Contact wells on a network of wires

(a) A network has the vertices A, B, C, D, E, wires of lengths AB = 1, BC = 1, AD = 1, BE = 2 and AE = 1, and one infinite lead at A and one infinite lead at B. A continuous ψ on it has the energy ∫ψ′² − Σgᵢψ(i)², with g = (1, 1, 1, −1/2, 3) at the vertices. Enclose the lowest energy E₀.
(b) As in (a), with g = (1, 1, 3/2, −1/2, 3).
(c) As in (a), with g = (1, 1, 2, −1/2, 3).

Bounds are rounded outwards (lower ones down, upper ones up). Gaps and percentages come from the rounded numbers as printed.

(a) At fixed values v on the wells, the least ∫(ψ′² + κ²ψ²) is κv·Mv. A stretch of length L adds coth κL to M's diagonal at both ends and −1/sinh κL between them, and a half-line adds 1. So E₀ ≥ −κ² exactly when κM − diag g ≥ 0, and as no off-diagonal entry is positive it is enough that κ(Mv)ᵢ ≥ gᵢvᵢ for one positive v. Rational e^κ makes M rational.

κ = ln 7 gives (coth, 1/sinh) = (25/24, 7/24) for L = 1 and (1201/1200, 49/1200) for L = 2. With v = (1, 1, 1, 1, 1),
  (13/4) ln 7 ≥ 1, as (Mv)₁ = 33/8 − 7/24 − 7/24 − 7/24 = 13/4
  (173/50) ln 7 ≥ 1, as (Mv)₂ = −7/24 + 4901/1200 − 7/24 − 49/1200 = 173/50
  (3/4) ln 7 ≥ 1, as (Mv)₃ = −7/24 + 25/24 = 3/4
  (3/4) ln 7 ≥ −1/2, as (Mv)₄ = −7/24 + 25/24 = 3/4
  (171/100) ln 7 ≥ 3, as (Mv)₅ = −7/24 − 49/1200 + 817/400 = 171/100
so E₀ ≥ −ln²7 > −3.79.

κ = ln(9/2) gives (coth, 1/sinh) = (85/77, 36/77) for L = 1 and (6577/6545, 648/6545) for L = 2. With v = (5, 2, 3, 2, 31),
  (400/77) ln(9/2) ≥ 5, as (Mv)₁ = 1660/77 − 72/77 − 72/77 − 1116/77 = 400/77
  (10576/6545) ln(9/2) ≥ 2, as (Mv)₂ = −180/77 + 55144/6545 − 108/77 − 20088/6545 = 10576/6545
  (183/77) ln(9/2) ≥ 3, as (Mv)₃ = −72/77 + 255/77 = 183/77
  −(10/77) ln(9/2) ≥ −1, as (Mv)₄ = −180/77 + 170/77 = −10/77
  (411266/6545) ln(9/2) ≥ 93, as (Mv)₅ = −180/77 − 1296/6545 + 427862/6545 = 411266/6545
so E₀ ≥ −ln²(9/2) > −2.27.

κ = ln 4 gives (coth, 1/sinh) = (17/15, 8/15) for L = 1 and (257/255, 32/255) for L = 2. Then v = (0, 0, 0, 0, 1) has Mv = (−8/15, −32/255, 0, 0, 182/85), and κv·Mv = (182/85) ln 4 < 3 = Σgv². So E₀ ≤ −ln²4 < −1.92.

So −2.27 ≤ E₀ ≤ −1.92, a gap of 16% of |E₀|. Numerically (uncertified) E₀ ≈ −2.164. On the same scale the lower bounds −3.79 and −2.27 miss it by 75% and 4.9%, and the upper by 11%.

(b) κ = ln 8 gives (coth, 1/sinh) = (65/63, 16/63) for L = 1 and (4097/4095, 128/4095) for L = 2. With v = (1, 1, 1, 1, 1),
  (10/3) ln 8 ≥ 1, as (Mv)₁ = 86/21 − 16/63 − 16/63 − 16/63 = 10/3
  (2062/585) ln 8 ≥ 1, as (Mv)₂ = −16/63 + 16642/4095 − 16/63 − 128/4095 = 2062/585
  (7/9) ln 8 ≥ 3/2, as (Mv)₃ = −16/63 + 65/63 = 7/9
  (7/9) ln 8 ≥ −1/2, as (Mv)₄ = −16/63 + 65/63 = 7/9
  (1022/585) ln 8 ≥ 3, as (Mv)₅ = −16/63 − 128/4095 + 2774/1365 = 1022/585
so E₀ ≥ −ln²8 > −4.325.

κ = ln(9/2) gives (coth, 1/sinh) = (85/77, 36/77) for L = 1 and (6577/6545, 648/6545) for L = 2. With v = (1, 1, 5, 1, 5),
  (80/77) ln(9/2) ≥ 1, as (Mv)₁ = 332/77 − 36/77 − 36/77 − 180/77 = 80/77
  (5972/6545) ln(9/2) ≥ 1, as (Mv)₂ = −36/77 + 27572/6545 − 180/77 − 648/1309 = 5972/6545
  (389/77) ln(9/2) ≥ 15/2, as (Mv)₃ = −36/77 + 425/77 = 389/77
  (7/11) ln(9/2) ≥ −1/2, as (Mv)₄ = −36/77 + 85/77 = 7/11
  (65302/6545) ln(9/2) ≥ 15, as (Mv)₅ = −36/77 − 648/6545 + 13802/1309 = 65302/6545
so E₀ ≥ −ln²(9/2) > −2.263.

κ = ln 4 gives (coth, 1/sinh) = (17/15, 8/15) for L = 1 and (257/255, 32/255) for L = 2. Then v = (0, 0, 0, 0, 1) has Mv = (−8/15, −32/255, 0, 0, 182/85), and κv·Mv = (182/85) ln 4 < 3 = Σgv². So E₀ ≤ −ln²4 < −1.921.

So −2.263 ≤ E₀ ≤ −1.921, a gap of 16% of |E₀|. Numerically (uncertified) E₀ ≈ −2.1991. On the same scale the lower bounds −4.325 and −2.263 miss it by 97% and 2.9%, and the upper by 13%.

(c) κ = ln 12 gives (coth, 1/sinh) = (145/143, 24/143) for L = 1 and (20737/20735, 288/20735) for L = 2. With v = (1, 1, 1, 1, 1),
  (46/13) ln 12 ≥ 1, as (Mv)₁ = 578/143 − 24/143 − 24/143 − 24/143 = 46/13
  (6934/1885) ln 12 ≥ 1, as (Mv)₂ = −24/143 + 83522/20735 − 24/143 − 288/20735 = 6934/1885
  (11/13) ln 12 ≥ 2, as (Mv)₃ = −24/143 + 145/143 = 11/13
  (11/13) ln 12 ≥ −1/2, as (Mv)₄ = −24/143 + 145/143 = 11/13
  (3454/1885) ln 12 ≥ 3, as (Mv)₅ = −24/143 − 288/20735 + 41762/20735 = 3454/1885
so E₀ ≥ −ln²12 > −6.18.

κ = ln 8 gives (coth, 1/sinh) = (65/63, 16/63) for L = 1 and (4097/4095, 128/4095) for L = 2. With v = (1, 1, 4, 1, 1),
  (10/3) ln 8 ≥ 1, as (Mv)₁ = 86/21 − 16/63 − 16/63 − 16/63 = 10/3
  (11314/4095) ln 8 ≥ 1, as (Mv)₂ = −16/63 + 16642/4095 − 64/63 − 128/4095 = 11314/4095
  (244/63) ln 8 ≥ 8, as (Mv)₃ = −16/63 + 260/63 = 244/63
  (7/9) ln 8 ≥ −1/2, as (Mv)₄ = −16/63 + 65/63 = 7/9
  (1022/585) ln 8 ≥ 3, as (Mv)₅ = −16/63 − 128/4095 + 2774/1365 = 1022/585
so E₀ ≥ −ln²8 > −4.33.

κ = ln 7 gives (coth, 1/sinh) = (25/24, 7/24) for L = 1 and (1201/1200, 49/1200) for L = 2. Then v = (0, 1, 8, 0, 0) has Mv = (−7/24, 2101/1200, 193/24, 0, −49/1200), and κv·Mv = (2101/1200 + 193/3) ln 7 < 1 + 128 = Σgv². So E₀ ≤ −ln²7 < −3.78.

So −4.33 ≤ E₀ ≤ −3.78, a gap of 14% of |E₀|. Numerically (uncertified) E₀ ≈ −3.868. On the same scale the lower bounds −6.18 and −4.33 miss it by 60% and 12%, and the upper by 2.3%.